Two biased qubits with XX coupling, and one mode with rotating-wave coupling

With Pauli matrices X, Y, Z and an untruncated oscillator a, in units of a's quantum,
H = 0.1(X₁ + X₂) + 0.5Z₁ + Z₂ + 0.5X₁X₂ + a†a + [(0.5(X₁ − X₂) − 0.5i(Y₁ − Y₂))a† + h.c.].
Bound the ground energy E from below, by sums of squares and by constraints on the ground state's moments.

Bounds are rounded outwards (lower ones down, upper ones up). Gaps and percentages come from the printed numbers, unless stated otherwise.

H is real. A Ritz state with up to 8 quanta gives E ≤ −2.023592, which is S ≈ 0.435 below the uncoupled level at −1.589. Dropping the square A†A with A = 0.5(X₁ − X₂) − 0.5i(Y₁ − Y₂) + a leaves −1 + 0.1(X₁ + X₂) + 0.5Z₂ + X₁X₂ + 0.5Y₁Y₂, so E ≥ −2.5817, a gap of 1.3 S.

Any other squares A†A may be dropped too, if what remains acts on the qubits alone. Letting A combine a, a† and qubit operators of the same symmetry gives −2.2236, closing 64% of that gap. Further terms in A, the best pair first, with the runners-up in brackets:
Z₁Z₂a and Z₁Z₂a†: −2.0367, 98% closed (in their place, the pair with Z₁a would reach about −2.0563 and that with Z₂a −2.0809).

Pruned and rounded, such a certificate is H = R + Σ Qᵢⱼvᵢ†vⱼ, with Q positive semidefinite and given by its lower triangle:
v = (iY₁, X₂, iY₂, iY₁Z₂, Z₁X₂, iZ₁Y₂, a, a†, Z₁Z₂a, Z₁Z₂a†),
Q = [0.429; 0.415, 0.43; −0.204, −0.238, 0.187; 0.218, 0.156, 0.058, 0.454; 0.299, 0.29, −0.114, 0.234, 0.242; −0.006, −0.002, −0.04, −0.119, −0.044, 0.058; −0.415, −0.422, 0.257, −0.084, −0.259, −0.041, 0.454; 0.085, 0.097, −0.096, −0.084, 0.024, 0.05, −0.132, 0.07; 0.071, 0.007, 0.142, 0.401, 0.135, −0.123, 0.068, −0.121, 0.405; −0.071, −0.084, 0.093, 0.099, −0.012, −0.052, 0.121, −0.068, 0.132, 0.071].
Expanding reproduces H's terms with oscillators, for example:
X₁a: 0.401 + 0.099 = 0.5
iY₁a: 0.415 + 0.085 = 0.5
X₂a: −0.422 + 0.097 − 0.123 − 0.052 = −0.5
iY₂a: −0.257 − 0.096 − 0.135 − 0.012 = −0.5
a†a: 0.454 + 0.07 + 0.405 + 0.071 = 1
X₁Z₂a: 0.071 − 0.071 = 0
iY₁Z₂a: 0.084 − 0.084 = 0
Z₁X₂a: 0.142 + 0.093 − 0.259 + 0.024 = 0
iZ₁Y₂a: −0.007 − 0.084 + 0.041 + 0.05 = 0
a²: −0.132 + 0.132 = 0
What remains is R = −1.941 + 0.1(X₁ + X₂) + 0.14X₁X₂ + 0.096(Y₁Y₂ − Z₁Z₂), whose lowest eigenvalue gives E ≥ −2.081. This short version closes 90% of the first gap.

Allowing every A that is linear in the oscillator is the same as minimizing ⟨H⟩ over moments of degree 2 with all ⟨A†A⟩ ≥ 0, and gives −2.0343. An eigenstate also has ⟨[H, O]⟩ = 0, which that optimum violates. Of the most violated cases, these four gain most, with shares from unrounded bounds:
[H, X₁a] = −0.5 − 0.5Z₁ + 0.5X₁X₂ − 0.5iX₁Y₂ − X₁a + iY₁a + Z₁a² − Z₁a†a has the mean 0.12. Imposed alone, it closes 43% of what is left.
[H, X₁Z₂a] = −0.5Z₂ − 0.5(X₁X₂ + Z₁Z₂) + 0.5iX₁Y₂ − iY₂a − 0.2iX₁Y₂a − X₁Z₂a + iY₁Z₂a + X₁X₂a² − X₁X₂a†a + Z₁Z₂a² − Z₁Z₂a†a + i(X₁Y₂a² + X₁Y₂a†a) has the mean −0.12. Imposed alone, it closes 38% of what is left.
[H, iY₁a] = −0.5 − 0.5Z₁ + 0.5iY₁X₂ + 0.5Y₁Y₂ + X₁a − iY₁a − 0.2Z₁a − Z₁X₂a − Z₁a² − Z₁a†a has the mean −0.12. Imposed alone, it closes 15% of what is left.
[H, iY₁Z₂a] = −0.5Z₂ − 0.5iY₁X₂ − 0.5(Y₁Y₂ + Z₁Z₂) + X₁Z₂a + 0.2(Y₁Y₂a − Z₁Z₂a) − iY₁Z₂a + i(Y₁X₂a² − Y₁X₂a†a) − Y₁Y₂a² − Y₁Y₂a†a − Z₁Z₂a² − Z₁Z₂a†a has the mean 0.12. Imposed alone, it closes 10% of what is left.
A ground state has ⟨O†[H, O]⟩ ≥ 0 as well, since O cannot lower its energy. One case limits the fourth moment:
O = a²: ⟨X₁a†²a − X₂a†²a − i(Y₁a†²a − Y₂a†²a) + 2a†²a²⟩ ≤ 0.

In the table O runs over the products whose commutator fits the degree, and ⟨Oᵢ†[H, Oⱼ]⟩ is a positive matrix.
constraints | moments | lower bound | gap/S | time
degree 2: squares | 51 | −2.0343 | 0.025 | 10 ms
and [H, O] | 51 | −2.0268 | 0.0074 | 20 ms
and O†[H, O] | 51 | −2.02417 | 0.0013 | 40 ms
degree 4: squares alone | 125 | −2.0343 | 0.025 | 70 ms
and O†[H, O] for O = a² | 125 | −2.02392 | 7.5e-4 | 40 ms
and [H, O] | 125 | −2.023645 | 1.2e-4 | 60 ms
and O†[H, O] | 125 | −2.023642* | 1.1e-4 | 0.2 s
*Proved, but the solver was too inaccurate to tell whether these constraints give more.
Squares of degree 4 alone gain nothing, as their quartic terms cannot cancel. The solver's residuals are bounded with the ground state's ‖aᵏψ‖ ≤ 2ᵏ, which follows from taking those powers for O. Maximizing ⟨H⟩ under the last row's constraints gives E ≤ −2.02347 with no trial state.

With ⟨H⟩ held below the Ritz bound, the sixth row encloses these moments of the equal mixture of ground states:
moment | first row's optimum (uncertified) | proved
⟨X₁⟩ | −0.130 | [−0.25, −0.23]
⟨Z₁⟩ | −0.251 | [−0.2599, −0.2594]
⟨X₂⟩ | 0.080 | [0.16, 0.19]
⟨Z₂⟩ | −0.623 | [−0.6426, −0.6422]
⟨X₁X₂⟩ | −0.695 | [−0.6728, −0.6724]
⟨X₁a⟩ | −0.704 | [−0.6395, −0.6387]
⟨iY₁a⟩ | −0.221 | [−0.2435, −0.2429]
⟨X₂a⟩ | 0.557 | [0.5066, 0.5072]
⟨iY₂a⟩ | 0.119 | [0.1153, 0.1158]